Ground-state phase diagram of the Ising model on the fcc lattice

The infinite fcc lattice consists of the integer points (x, y, z) with x + y + z even, with metric R² = x² + y² + z². Each site has a spin σ = ±1, and H = Σ J σᵢσⱼ, counting each pair once, with couplings labelled by symmetry class.

class | R² | example | pairs per site
1 | 2 | (0,0,0) to (1,1,0) | 6
3 | 6 | (0,0,0) to (2,1,1) | 12

Bound the ground-state energy per site, E₀, for all real J₁ and J₃.

With spatial averages C = ⟨σᵢσⱼ⟩, the energy per site is E = 6J₁C₁ + 12J₃C₃. An inequality that holds in every state of a small cluster can be averaged over all the cluster's symmetry images. That makes it a linear constraint on these moments in any configuration, periodic or not. Below, a, b, c, … are the values on a cluster's sites, in order, and brackets give the classes of their pairs.

On the triangle a (0,0,0), b (1,1,0), c (−1,0,1) [ab, ac in class 1; bc in 3], ⟨(b+c−a)²⟩ = 3 − 4C₁ + 2C₃ ≥ 1, as the sum is odd, so L₁ = 1 − 2C₁ + C₃ ≥ 0.
On the equilateral triangle a (1,2,−1), b (0,0,0), c (2,1,1) [all pairs in class 3], (a+b+c)² ≥ 1 gives L₂ = 1 + 3C₃ ≥ 0.
On (2,0,0), (1,1,0), (0,−1,1) [ab in 1; ac, bc in 3], (a+b−c)² ≥ 1 gives L₃ = 1 + C₁ − 2C₃ ≥ 0.
On (0,0,0), (1,1,0), (1,0,1) [all pairs in class 1], (a+b+c)² ≥ 1 gives L₄ = 1 + 3C₁ ≥ 0.

These enclose a polygon with 4 vertices. As E is linear, its least value at a vertex bounds E₀ from below.

vertex | k with Lₖ = 0 | C₁ | C₃ | E
I | 1, 3 | 1 | 1 | 6J₁ + 12J₃
II | 2, 4 | −1/3 | −1/3 | −2J₁ − 4J₃
III | 1, 2 | 1/3 | −1/3 | 2J₁ − 4J₃
IV | 3, 4 | −1/3 | 1/3 | 4J₃ − 2J₁

Periodic structures realize these:
I: σ = +1 everywhere.
II: σ = −1 only where y ≡ 0 mod 2 (2-site cell, L1₀ order).
III: σ = −1 only where z ≡ 0, 1 mod 4 (4-site cell).
IV: σ = −1 only where 2x + z ≡ 0, 1 mod 4 (4-site cell, chalcopyrite-like order).

As all 4 are realized, the bound is always exact. A realized vertex is a ground state wherever no adjacent vertex (in brackets) is lower:
I: J₁ + 4J₃ ≤ 0 (III), J₁ + J₃ ≤ 0 (IV).
II: J₁ ≥ 0 (III), J₃ ≥ 0 (IV).
III: J₁ + 4J₃ ≥ 0 (I), J₁ ≤ 0 (II).
IV: J₁ + J₃ ≥ 0 (I), J₃ ≤ 0 (II).

The last table starts from the box in which each moment has its own range, and admits the Lₖ by cluster size. It counts the region's vertices and those that a structure realizes. The searches whose results were kept took 1 s.

inequalities | vertices | realized | relative area
none | 4 | 1 | 4.50
up to 3 sites | 4 | 4 | 1.00